Lower bounds from smaller clusters, for a biexciton with hole mass 5 and electron masses 1.5 and 1

Four point charges move in continuous three-dimensional space, with H = Σ pᵢ²/2mᵢ + Σᵢ<ⱼ qᵢqⱼ/rᵢⱼ and ħ = 1. Particles 1 to 4 have charges +1, +1, −1, −1 and masses 5, 5, 1.5, 1. E is the bottom of the spectrum, at zero total momentum, with identical particles symmetric in space. Labels such as 13 name groups of particles. Bound E by splitting H.

Bounds are rounded outwards (lower ones down, upper ones up), with the hydrogen molecules' inverse masses rounded down. Gaps, and percentages of them, come from the printed numbers.

If H is split into pieces, E is at least the sum of their ground energies. An attraction −g/r with kinetic energy νk²/2, where the momentum k is conjugate to the separation, has the ground energy −g²/(2ν). An isolated pair has ν = 1/mᵢ + 1/mⱼ:
attracting pairs | g | ν | energy alone
13, 23 | 1 | 13/15 | −15/26
14, 24 | 1 | 1.2 | −5/12

Drop the repulsions (12, 34) and divide each particle's kinetic energy equally among its attractions. Rounded down, the pairs get ν₁₃ = ν₂₃ = 13/30; ν₁₄ = ν₂₄ = 0.6, so E ≥ −½[2 × 1/(13/30) + 2 × 1/0.6] ≥ −3.9744. Better, particle 1 gives 0.92 to 13 and 0.08 to 14; 2 gives 0.92 to 23 and 0.08 to 24; 3 gives 0.5 to 13 and 0.5 to 23; 4 gives 0.5 to 14 and 0.5 to 24. Then ν₁₃ = ν₂₃ = 0.5173; ν₁₄ = ν₂₄ = 0.516, and E ≥ −½[2 × 1/0.5173 + 2 × 1/0.516] ≥ −3.8711.

At zero total momentum p₁ can be eliminated, and any combination Σcₙpₙ with cⱼ − cᵢ = 1 (and c₁ = 0) is conjugate to the separation of i and j. A semidefinite program picks
k₁₃ = 0.448p₂ + p₃ + 0.277p₄, ν₁₃ = 0.634
k₁₄ = 0.308p₂ + 0.191p₃ + p₄, ν₁₄ = 0.765
k₂₃ = −0.448p₂ + 0.552p₃ − 0.171p₄, ν₂₃ = 0.634
k₂₄ = −0.308p₂ − 0.117p₃ + 0.692p₄, ν₂₄ = 0.765
To three decimals, Σνk² is 0.4p₂² + 0.866p₃² + 1.199p₄² + 0.4p₂·p₃ + 0.4p₂·p₄ + 0.4p₃·p₄, and twice the kinetic energy is 0.4p₂² + 0.867p₃² + 1.2p₄² + 0.4p₂·p₃ + 0.4p₂·p₄ + 0.4p₃·p₄. Unrounded, the latter minus the former is positive semidefinite. So E ≥ −½[2 × 1/0.634 + 2 × 1/0.765] ≥ −2.8845.

A triple can also keep part of a repulsion. Each takes a positive part of the kinetic form, which fixes its three ν (rounded here, with their shares of the isolated values; the rest of each is spent in triples that lack that pair). Its energy is at least inf (hφ)/φ for its Hamiltonian h and any φ > 0 (Barta). Here log φ is a polynomial of 255 terms in compactified distances, and Bernstein expansions verify the infimum. With optimized shares:
134 (and likewise 234): potential −0.41/r₁₃ − 0.48/r₁₄ + 0.5/r₃₄, with ν₁₃ = 0.3113 (36%), ν₁₄ = 0.4199 (35%), ν₃₄ = 0.1025 (6.2%). Its pair 14 alone would have −0.2744, and the triple is above −0.27662.
123: potential −0.59/r₁₃ − 0.59/r₂₃ + 0.61/r₁₂, with ν₁₃ = 0.5216 (60%), ν₂₃ = 0.5216 (60%), ν₁₂ = 0.0210 (5.3%). Its pair 13 alone would have −0.3337, and the triple is above −0.37447.
124: potential −0.52/r₁₄ − 0.52/r₂₄ + 0.39/r₁₂, with ν₁₄ = 0.6921 (58%), ν₂₄ = 0.6921 (58%), ν₁₂ = 0.0105 (2.6%). Its pair 14 alone would have −0.1953, and the triple is above −0.28223.
So E ≥ −2 × 0.27662 − 0.37447 − 0.28223 ≥ −1.2100.

Alternatively, keep all six forces. At each distance R of its nuclei, a hydrogen molecule's electrons lie above the clamped curve W(R), which includes 1/R and is bounded below separately. Let −ε(s) be the resulting lower bound on the nuclear motion sk²/2 + W, so that ε(0) = 1.1746. Let 3 and 4 play the molecule's electrons, with an inverse mass of at least a = 0.6666, and keep only the relative motion of 1 and 2, whose inverse masses, rounded down, add up to ν = 0.4. Scaling gives s = ν/a ≥ 0.6, and E ≥ −ε/a = −1.0123/0.6666 ≥ −1.5187. Better, give a share θ of the whole potential to this molecule, with a = 0.6666, and the rest to a second, of opposite charges, in which 1 and 2 play the electrons, with inverse mass b = 0.1866. What is left lets the nuclei vibrate with s = (0.4 − 2b)/a ≥ 0.04 and (1.6666 − 2a)/b ≥ 1.7. So E ≥ −1.1181θ²/a − 1.0118(1 − θ)²/b, whose maximum, near θ = 0.764, is at least −1.2811. The value ε = 1.0118 isn't set by the well, but is all that is proved about W beyond R = 170.

From above, 200 correlated Gaussians give E ≤ −1.0446, in ball arithmetic. Relative to that energy:
pieces | E ≥ | gap | seconds
pairs, equal shares | −3.9744 | 280% | –
pairs, tuned shares | −3.8711 | 271% | –
pairs, mixed momenta | −2.8845 | 176% | 0.04
triples | −1.2100 | 16% | 66
one hydrogen molecule | −1.5187 | 45% | –
two hydrogen molecules | −1.2811 | 23% | –
Thus −1.2100 ≤ E ≤ −1.0446, from the row for triples. Triples close 91% of the gap that pairs leave.

The rest is uncertified. The triples' own trial energies add up to −1.2035, so up to about 3.9% of their gap comes from bounding them, and the rest from the splitting. With the repulsions dropped, the best triples would give about −2.77. In the Gaussian state the repulsion is 0.506 (12) and 0.458 (34), or 52% of the pairs' gap of 1.8399. Each triple's mean in that state exceeds its bound. The last column is the loss, relative to |E|, of the best splitting without that triple and its copies.
triple | mean | excess, over all copies | loss without it
134 (×2) | −0.22361 | 0.10602 | 48%
123 | −0.34838 | 0.02609 | 38%
124 | −0.24906 | 0.03317 | 21%

The relaxations' optimal ⟨1/r⟩, beside the Gaussian state's:
pairs | coupling | pairs' optimum | triples' optimum | Gaussians
12 | +1 | dropped | 0.47 | 0.506
13, 23 | −1 | 1.58 | 0.88 | 0.859
14, 24 | −1 | 1.31 | 0.72 | 0.668
34 | +1 | dropped | 0.31 | 0.458